Weighted clusters for the spin-1/2 Heisenberg model in a field on the pendant-spin tungsten carbide net, J = (1, 1), h = 0.8

Spins 1/2 sit on the infinite tungsten carbide net with one extra site hanging from every site. Its 3D cell has four sites (A1, A2, B1, B2), and A2(−1,0,0) is A2 shifted by (−1,0,0) cells. Each cell's eight bonds form two symmetry classes:
class 1, J₁ = 1: A1–A2, A1–A2(−1,0,0), A1–A2(0,1,0), A1–A2(0,0,1), A1–A2(−1,0,1), A1–A2(0,1,1) (making a connected net)
class 2, J₂ = 1: A1–B1, A2–B2 (to the pendant sites, making dimers)
H = Σ J Sᵢ·Sⱼ − h Σ Sᶻᵢ counts each bond once, with h = 0.8 and ħ = 1. Bound the ground-state energy per site, e.

Bounds are rounded outwards (lower ones down, upper ones up), and the levels in the term-by-term sum down. Gaps and percentages come from the printed numbers.

Let c₁, c₂ be the means of ⟨S·S⟩ over each class and m(A), m(B) those of ⟨Sᶻ⟩ over each letter's sites. Then e = 1.5 c₁ + 0.5 c₂ − 0.4 m(A) − 0.4 m(B). Let each bond take the field (4/35)|J| from an A site and 0.8 |J| from a B site. One bond splits by its total Sᶻ, with levels −0.75, 0.25, 19/140, 51/140 in class 1; −0.25 ± √(0.5² + (12/35)²), −29/140, 99/140 in class 2. Term by term, e ≥ −(3/2) × 0.75 − (1/2) × 0.8563 > −1.5532.

Any state bounds e from above. These repeat a unit along the given cell vectors, perhaps with commuting or disjoint gates on top, so that interval arithmetic can evaluate them on the infinite lattice.
optimized unit | repeated by | e ≤
four unentangled spins | (1,0,0) (0,1,0) (0,0,1) | −0.6137
four spins with 8 commuting gates exp(−iθSᶻSᶻ), one a bond, in local axes | (1,0,0) (0,1,0) (0,0,1) | −0.6926
one 16-site cluster | (2,2,0) (1,0,1) (0,1,1) | −0.6642
one 16-site cluster joined by two 4-site gates | (1,0,1) (1,0,−1) (0,2,0) | −0.6856

For Anderson's cluster bound, spread one cell's total couplings, 6 for c₁, 2 for c₂, −1.6 for m(A) and −1.6 for m(B), over the matching terms in a cluster, to make an operator W. Averaged over its symmetry copies, ⟨W⟩ = 4e in the ground state, so e ≥ λ/4 for its lowest eigenvalue λ. The weights can be tuned, and other terms added with weights that cancel over equivalent places, since neither changes that average. These are six of 44 clusters tried with tuned weights, each the best trade-off of bound and simplicity in its size range, except V, picked as a weaker contrast:
I, a class-2 bond with three of its six neighbours: A1, B1, A2, A2(−1,0,0), A2(0,1,0)
II, A1 with six of its seven neighbours: A1, A2(−1,0,0), A2(0,1,0), A2(−1,0,1), A2(0,1,1), A2(0,0,1), B1
III, A1 with its seven neighbours: A1, B1, A2, A2(−1,0,0), A2(0,1,0), A2(0,0,1), A2(−1,0,1), A2(0,1,1)
IV, A1 with its seven neighbours and two further sites: A1, B1, A2, A2(−1,0,0), A2(0,1,0), A2(0,0,1), A2(−1,0,1), A2(0,1,1), A1(0,0,1), A1(0,0,−1)
V, a class-1 hexagon with six of its 24 neighbours: A1, A2, A1(1,0,0), A2(1,1,0), A1(1,1,0), A2(0,1,0), B1, B2, B1(1,0,0), B2(0,1,0), B1(1,1,0), B2(1,1,0)
VI, A1 with its seven neighbours and six further sites: A1, B1, A2, A2(−1,0,0), A2(0,1,0), A2(0,0,1), A2(−1,0,1), A2(0,1,1), A1(1,0,0), A1(−1,0,0), A1(0,1,0), A1(0,−1,0), A1(1,1,0), A1(−1,−1,0)

The table has certified lower bounds on e, with the number of free weights in brackets. The gap is from a row's best bound to the best trial state's energy, relative to that energy's magnitude, 0.6926.
cluster | sites | bonds by class | equal weights | tuned weights | added pair terms | added three-site terms | gap | seconds
I | 5 | 3+1 | −1.0383 | −0.8701 (1) | none free | none free | 26% | 0.1
II | 7 | 5+1 | −0.9948 | −0.7793 (5) | −0.7793 (19) | −0.7793 (66) | 13% | 0.5
III | 8 | 6+1 | −0.9856 | −0.7565 (1) | none free | none free | 9.2% | 0.7
IV | 10 | 12+1 | −0.9841 | −0.7559 (3) | −0.7500 (7) | −0.7491 (18) | 8.2% | 2
V | 12 | 6+6 | −0.9203 | none free | none free | none free | 33% | 0.5
VI | 14 | 18+1 | −0.9703 | −0.7543 (3) | −0.7429 (11) | not run | 7.3% | 14
On VI, tuned weights close 78% of the gap from −0.9703 and added pair terms 4.1%. The 10 sites of IV beat the 12 of V by 0.1712.

Number the sites of III from 1 to 8. Each row's terms share its weight evenly.
for | terms | equal weight | mean in a ground state of that W | tuned weight
c₁ | 1–3, 1–4, 1–5, 1–6, 1–7, 1–8 | 6 | −0.307 | 6
c₂ | 1–2 | 2 | −0.389 | 2
m(A) | 1 | −8/35 | −0.384 | −1.38
m(A) | 3, 4, 5, 6, 7, 8 | −48/35 | 0.487 | −0.22
m(B) | 2 | −1.6 | 0.464 | −1.6
Equal weights let m(A) be −0.384 on site 1 but 0.487 on the equivalent site 3. Tuning gives these two terms the weights −1.4 and −0.037, and both means become 0.021 in a mixture of the tuned W's lowest states. For total Sᶻ = −2, −1, 0, 1, 2, W's lowest levels are −2.9608, −3.0078, −3.0261, −3.0259, −3.0114, and no other sector goes below the least of them. With these rounded weights, interval Cholesky factorization proves W ≥ −3.0261, so e ≥ −0.7566. The table's −0.7565 comes from a separate certificate, with the weights tuned to seven decimals.

The best lower bound is the table's entry for VI with added pair terms, whose certificate isn't printed. So −0.7429 ≤ e ≤ −0.6926, which is 0.0789 to 0.1292 below the unentangled state's −0.6137.
uncertified mean | optimum of cluster VI | best trial state | difference × coefficient in e
c₁ | −0.3136 | −0.2834 | 0.0453
c₂ | −0.2091 | −0.2034 | 0.0029
m(A) | 0.0193 | 0.0200 | −0.0003
m(B) | 0.4006 | 0.3948 | 0.0023
The last column adds up to 0.0502, which differs from cluster VI's gap of 0.0503 owing to rounding.

Retuning cluster IV, without added terms, at other values of h gives these bounds, beside its uncertified means:
h | e ≥ | c₁ | c₂ | m(A) | m(B)
0.2 | −0.6666 | −0.29 | −0.42 | −0.001 | 0.14
0.4 | −0.6869 | −0.30 | −0.36 | 0.002 | 0.26
0.6 | −0.7176 | −0.31 | −0.30 | 0.01 | 0.34
1 | −0.7995 | −0.32 | −0.19 | 0.03 | 0.42
1.2 | −0.8468 | −0.32 | −0.15 | 0.05 | 0.44
1.6 | −0.9497 | −0.32 | −0.10 | 0.07 | 0.47
Used as a trial state at another h, the original ground state has energy e + (−0.5 m(A) − 0.5 m(B))(h − 0.8), which can't be below that row's bound. Since e ≤ −0.6926, h = 1.6 gives 0.5 m(A) + 0.5 m(B) ≤ (−0.9497 + 0.6926)/(−0.8) ≤ 0.322 and h = 0.2 gives 0.5 m(A) + 0.5 m(B) ≥ (−0.6666 + 0.6926)/0.6 ≥ 0.043.